Four spins coupled to one boson mode

X and Z are Pauli matrices, a string is a product of them, and a annihilates a boson. Enclose the lowest eigenvalue E₀ of
  (a) H = −Z₁Z₃ − 3X₁ − 3X₂ − 3X₃ − 2X₄ + 2a†a + (a + a†)(Z₁ + Z₂ + 2Z₃ + Z₄)
  (b) H = −2Z₁Z₃ − 4X₁ − 2X₂ − 2X₃ − 3X₄ + 2a†a + (a + a†)(2Z₁ + Z₂ + 2Z₃ + 2Z₄)
  (c) H = −2Z₁Z₃ − 3X₁ − X₂ − 2X₃ − 3X₄ + a†a + (a + a†)(Z₁ + 2Z₂ + Z₃ + Z₄)

Bounds are rounded outwards (lower ones down, upper ones up). Percentages come from the rounded numbers as printed.

(a) A mode of frequency ω that couples to a spin operator Q has ωa†a + (a + a†)Q = ω(a + Q/ω)†(a + Q/ω) − Q²/ω. The first term is nonnegative, and is dropped. Here Q²/ω is
  (Z₁ + Z₂ + 2Z₃ + Z₄)²/2 = 7/2 + Z₁Z₂ + 2Z₁Z₃ + Z₁Z₄ + 2Z₂Z₃ + Z₂Z₄ + 2Z₃Z₄, for a
so H ≥ −7/2 + K, with K = −3Z₁Z₃ − 3X₁ − 3X₂ − 3X₃ − 2X₄ − Z₁Z₂ − Z₁Z₄ − 2Z₂Z₃ − Z₂Z₄ − 2Z₃Z₄. On any set of mutually anticommuting strings P, Σ⟨P⟩² ≤ 1, because the operator Σ⟨P⟩P has the mean Σ⟨P⟩² and squares to that same number. These inequalities can be added with weights. The weighted sets
  3 × {X₁, Z₁Z₂}
  5 × {Z₁Z₃, X₁}
  4 × {Z₁Z₃, X₃}
  6 × {X₂, Z₂Z₃}
  3 × {X₄, Z₁Z₄}
  2 × {X₂, Z₂Z₄}
  1 × {X₄, Z₂Z₄}
  4 × {X₃, Z₃Z₄}
  2 × {X₄, Z₃Z₄}
add up to 9⟨Z₁Z₃⟩² + 8⟨X₁⟩² + 8⟨X₂⟩² + 8⟨X₃⟩² + 6⟨X₄⟩² + 3⟨Z₁Z₂⟩² + 3⟨Z₁Z₄⟩² + 6⟨Z₂Z₃⟩² + 3⟨Z₂Z₄⟩² + 6⟨Z₃Z₄⟩² ≤ 30. By Cauchy–Schwarz, with each squared coupling divided by its coefficient in that sum,
  ⟨K⟩² ≤ 30·(9/9 + 9/8 + 9/8 + 9/8 + 4/6 + 1/3 + 1/3 + 4/6 + 1/3 + 4/6) = 885/4,
so E₀ ≥ −7/2 − √885/2 ≥ −18.3745.

For an upper bound, give the spins (⟨Z⟩, ⟨X⟩) = (0.8, 0.6), (0.8, 0.6), (0.96, 0.28), (0.96, 0.28), so that ⟨Q⟩ is 4.48 for a. A coherent state with a = −⟨Q⟩/ω adds −⟨Q⟩²/ω, and ⟨H⟩ = −0.8·0.96 − 3·0.6 − 3·0.6 − 3·0.28 − 2·0.28 − 0.5·20.0704 = −15.8032.

Hence −18.3745 ≤ E₀ ≤ −15.8032, a gap of 16% of the trial energy's depth below the mean over all spin states with no bosons (at 0). Numerically (uncertified) E₀ ≈ −15.9985, so the lower bound has 92% of the slack.

(b) Here Q²/ω is
  (2Z₁ + Z₂ + 2Z₃ + 2Z₄)²/2 = 13/2 + 2Z₁Z₂ + 4Z₁Z₃ + 4Z₁Z₄ + 2Z₂Z₃ + 2Z₂Z₄ + 4Z₃Z₄, for a
so H ≥ −13/2 + K, with K = −6Z₁Z₃ − 4X₁ − 2X₂ − 2X₃ − 3X₄ − 2Z₁Z₂ − 4Z₁Z₄ − 2Z₂Z₃ − 2Z₂Z₄ − 4Z₃Z₄. The weighted sets
  2 × {X₁, Z₁Z₂}
  5 × {Z₁Z₃, X₁}
  1 × {Z₁Z₃, X₃}
  2 × {X₂, Z₂Z₃}
  4 × {X₄, Z₁Z₄}
  2 × {X₂, Z₂Z₄}
  3 × {X₃, Z₃Z₄}
  1 × {X₄, Z₃Z₄}
add up to 6⟨Z₁Z₃⟩² + 7⟨X₁⟩² + 4⟨X₂⟩² + 4⟨X₃⟩² + 5⟨X₄⟩² + 2⟨Z₁Z₂⟩² + 4⟨Z₁Z₄⟩² + 2⟨Z₂Z₃⟩² + 2⟨Z₂Z₄⟩² + 4⟨Z₃Z₄⟩² ≤ 20. By Cauchy–Schwarz,
  ⟨K⟩² ≤ 20·(36/6 + 16/7 + 4/4 + 4/4 + 9/5 + 4/2 + 16/4 + 4/2 + 4/2 + 16/4) = 3652/7,
so E₀ ≥ −29.3411.

For an upper bound, give the spins (⟨Z⟩, ⟨X⟩) = (−0.96, 0.28), (−0.96, 0.28), (−1, 0), (−0.96, 0.28), so that ⟨Q⟩ is −6.8 for a. Then ⟨H⟩ = −2·(−0.96)·(−1) − 4·0.28 − 2·0.28 − 3·0.28 − 0.5·46.24 = −27.56.

Hence −29.3411 ≤ E₀ ≤ −27.56, a gap of 6.5% of the trial energy's depth below the mean over all spin states with no bosons (at 0). Numerically E₀ ≈ −27.7498, so the lower bound has 89% of the slack.

(c) Here Q²/ω is
  (Z₁ + 2Z₂ + Z₃ + Z₄)²/1 = 7 + 4Z₁Z₂ + 2Z₁Z₃ + 2Z₁Z₄ + 4Z₂Z₃ + 4Z₂Z₄ + 2Z₃Z₄, for a
so H ≥ −7 + K, with K = −4Z₁Z₃ − 3X₁ − X₂ − 2X₃ − 3X₄ − 4Z₁Z₂ − 2Z₁Z₄ − 4Z₂Z₃ − 4Z₂Z₄ − 2Z₃Z₄. The weighted sets
  4 × {X₁, Z₁Z₂}
  3 × {Z₁Z₃, X₁}
  1 × {Z₁Z₃, X₃}
  2 × {X₂, Z₂Z₃}
  2 × {X₃, Z₂Z₃}
  2 × {X₄, Z₁Z₄}
  4 × {X₄, Z₂Z₄}
  1 × {X₃, Z₃Z₄}
  1 × {X₄, Z₃Z₄}
add up to 4⟨Z₁Z₃⟩² + 7⟨X₁⟩² + 2⟨X₂⟩² + 4⟨X₃⟩² + 7⟨X₄⟩² + 4⟨Z₁Z₂⟩² + 2⟨Z₁Z₄⟩² + 4⟨Z₂Z₃⟩² + 4⟨Z₂Z₄⟩² + 2⟨Z₃Z₄⟩² ≤ 20. By Cauchy–Schwarz,
  ⟨K⟩² ≤ 20·(16/4 + 9/7 + 1/2 + 4/4 + 9/7 + 16/4 + 4/2 + 16/4 + 16/4 + 4/2) = 3370/7,
so E₀ ≥ −28.9415.

For an upper bound, give the spins (⟨Z⟩, ⟨X⟩) = (−0.96, 0.28), (−1, 0), (−0.96, 0.28), (−0.96, 0.28), so that ⟨Q⟩ is −4.88 for a. Then ⟨H⟩ = −2·(−0.96)·(−0.96) − 3·0.28 − 2·0.28 − 3·0.28 − 23.8144 = −27.8976.

Hence −28.9415 ≤ E₀ ≤ −27.8976, a gap of 3.7% of the trial energy's depth below the mean over all spin states with no bosons (at 0). Numerically E₀ ≈ −28.0172, so the lower bound has 89% of the slack.